Is there a complete gap above band 6 of a body-centred cubic lattice with space group I4₁32?

An atom in the infinite continuum has H = −∇² + V with

V = −1.5 [sin(x + y) + sin(x − y) + cyclic] + [cos(2x + 2y) + cos(2x − 2y) + cyclic].

Lengths are in units of a/2π and energies of (2πħ/a)²/2m, for a cube of side a. Reciprocal vectors G = (h, j, l) have integer entries with h + j + l even, and |G|² = h² + j² + l². Bound Δ = min E₇(k) − max E₆(k), over the whole Brillouin zone of the primitive cell. “+ cyclic” adds the two images, under x → y → z → x, of all the terms before it in its sum.

Bounds are rounded outwards (lower ones down, upper ones up), and squared distances are rounded up. Percentages and bounds on Δ come from the printed numbers, unless marked “before rounding” or “by slope”.

Term by term V ≥ −(1.5×6 + 1×6) = −15, and subdividing the cell proves V ≥ v = −6.25. Treated as separate oscillators (uncertified), the wells give Δ ≈ 2.9.

well at (in units of π) | per primitive cell | V | curvatures κ | quanta √(2κ) | lowest level
(0, 1/2, 1/4) | 6 | −6.24 | 4.24, 7.12, 13.1 | 2.91, 3.77, 5.12 | −0.34

Symmetry and time reversal leave 1/48 of the zone, a tetrahedron with corners Γ = (0, 0, 0), N = (1/2, 1/2, 0), P = (1/2, 1/2, 1/2) and H = (1, 0, 0), where |k|² ≤ 1. Plane waves up to a cutoff give upper bounds. On the rest H(k) ≥ d(G) = (|G| − |k|max)² − 6.25. If every d exceeds 1.2, subtracting Σ V|G⟩⟨G|V/(d − 1.2) over them (Schur) gives a lower matrix, whose levels below 1.2 are lower bounds at every k. Where a coarse search puts the edges, the two matrices give:

G² up to | waves | least d | E₆ at (3/4, 1/4, 1/4) | E₇ at (1/4, 1/4, 1/4)
4 | 19 | (√6 − 1.00)² − 6.25 ≈ −4.1 | ≤ 1.374, no lower bound | ≤ 2.344, no lower bound
10 | 79 | (√12 − 1.00)² − 6.25 ≈ −0.2 | ≤ 0.072, no lower bound | ≤ 1.044, no lower bound
16 | 141 | (√18 − 1.00)² − 6.25 ≈ 4.3 | [−0.313, −0.032] | [0.736, 0.918]
26 | 321 | (√30 − 1.00)² − 6.25 ≈ 13.8 | [−0.1028, −0.0951] | [0.8740, 0.8782]
34 | 429 | (√36 − 1.00)² − 6.25 ≈ 18.8 | [−0.0997, −0.0985] | [0.87570, 0.87668]

With 429 waves, the symmetry points and corners show that Δ ≤ 0.902 + 0.118 = 1.02:

k | levels for V = 0 | lower bands, roughly | E₆ | E₇
Γ | 0, 2 (×12) | −2.53, −1.28, −1.28, −1.28, −0.40 | [−0.401, −0.400] | [0.952, 0.954]
N | 1/2 (×2), 3/2 (×4), 5/2 (×4) | −2.33, −2.00, −1.33, −0.79, −0.34 | [−0.118, −0.116] | [1.086, 1.088]
P | 3/4 (×4), 11/4 (×12) | −2.20, −2.20, −1.07, −1.07, −0.14 | [−0.142, −0.140] | [0.899, 0.902]
H | 1 (×6), 3 (×8) | −2.01, −2.01, −2.01, −0.24, −0.24 | [−0.237, −0.235] | [1.078, 1.081]

In between, use that H(k) − |k|² is affine in k. Cut the domain into eight cells and freeze the six lowest states of each centre. Their top Ritz value is at least E₆ and convex in k, so the corners prove E₆ ≤ 0.137:

corners (worst 6 cells) | top Ritz value there
(1/4, 1/4, 0), N, (1/4, 1/4, 1/4), (1/2, 0, 0) | −0.241, 0.137, −0.191, −0.083
(1/4, 1/4, 1/4), N, P, (1/2, 1/4, 1/4) | −0.103, 0.084, 0.117, −0.102
(1/4, 1/4, 1/4), N, (1/2, 1/4, 1/4), (1/2, 0, 0) | −0.175, 0.113, −0.089, −0.073
(1/2, 1/4, 1/4), N, P, (3/4, 1/4, 1/4) | −0.073, 0.035, 0.060, 0.015
(1/2, 0, 0), N, (1/2, 1/4, 1/4), (3/4, 1/4, 1/4) | −0.031, 0.050, −0.101, 0.054
(1/2, 0, 0), N, (3/4, 1/4, 1/4), (3/4, 1/4, 0) | −0.014, 0.018, 0.042, −0.077

For E₇, cut the domain afresh, and in each cell add to the lower matrix a large multiple of the projector on the centre's six lowest states. That has rank six, so the least eigenvalue μ is still at most E₇. For any point c, μ − |k − c|² is concave in k, so its least value at the corners bounds the whole cell. With rounded entries this gives E₇ ≥ 0.702:

corners (worst 6 cells) | μ there | c | squared distance to c | least difference
(1/4, 1/4, 1/4), N, P, (1/2, 1/4, 1/4) | 0.811, 0.936, 0.716, 0.886 | (0.44, 0.44, 0.44) | 0.109, 0.201, 0.011, 0.076 | 0.702
(1/2, 1/4, 1/4), N, P, (3/4, 1/4, 1/4) | 0.880, 0.985, 0.760, 0.949 | (0.5, 0.5, 0.48) | 0.116, 0.231, 0.001, 0.178 | 0.754
(1/4, 1/4, 1/4), N, (1/2, 1/4, 1/4), (1/2, 0, 0) | 0.815, 0.910, 0.889, 0.887 | (0.35, 0.23, 0.15) | 0.021, 0.118, 0.033, 0.098 | 0.789
Γ, (1/4, 1/4, 0), (1/4, 1/4, 1/4), (1/2, 0, 0) | 0.853, 0.903, 0.836, 0.913 | (0.19, 0.11, 0.11) | 0.061, 0.036, 0.043, 0.121 | 0.792
(1/4, 1/4, 0), N, (1/4, 1/4, 1/4), (1/2, 0, 0) | 0.902, 0.894, 0.818, 0.903 | (0.36, 0.26, 0.14) | 0.032, 0.097, 0.025, 0.107 | 0.793
(1/2, 0, 0), (3/4, 1/4, 0), (3/4, 1/4, 1/4), H | 0.849, 1.018, 0.964, 0.887 | (0.71, 0, 0) | 0.045, 0.065, 0.127, 0.085 | 0.802

Conversely, E₆ ≥ −0.0892 at (43/64, 21/64, 21/64) and E₇ ≤ 0.8645 at (11/32, 11/32, 11/32), both found by the bisection below, so Δ ≤ 0.9537. The slack is the distance to that, as a share of its size. Now bisect the worst cell repeatedly, each half keeping its parent's bound if that is better. Here the corner values and distances aren't rounded. For comparison, the last column uses only that √(E + 6.25) has slope at most 1 in k, with at least as many cells.

cells | max E₆ ≤ | min E₇ ≥ | Δ ≥ | slack | time | Δ ≥, by slope
1 + 1 | 0.494 | 0.237 | −0.257 | 127% | 0.8 s | −4.802
8 + 8 | 0.137 | 0.704 | 0.567 | 41% | 7.1 s | −1.956
40 + 40 | −0.028 | 0.844 | 0.872 | 8.6% | 37 s | −0.865
200 + 200 | −0.0830 | 0.8632 | 0.9462 | 0.79% | 170 s | −0.075
800 + 200 | −0.0881 | 0.8632 | 0.9513 | 0.25% | 260 s | 0.377

So 0.9513 ≤ Δ ≤ 0.9537, and the gap is complete. Before rounding, the cutoff's uncertainty in the two levels behind the upper bound makes up 96% of this interval. The cells that could still hold the edges are too spread out to locate them. The symmetry points and corners alone overestimate Δ by at least 0.899 + 0.116 − 0.9537 = 0.0613. The oscillator estimate is about 3.0 times the gap.

The same proof at other depths gives:

V scaled by | max E₆ | min E₇ | Δ
0.25 | [2.270, 2.272] | [1.765, 1.766] | [−0.507, −0.504]
0.5 | [1.613, 1.615] | [1.626, 1.632] | [0.011, 0.019]
0.75 | [0.814, 0.816] | [1.356, 1.360] | [0.540, 0.546]
1 | [−0.0892, −0.0881] | [0.8632, 0.8645] | [0.9513, 0.9537]

The gap opens between 0.25 and 0.5 times this depth.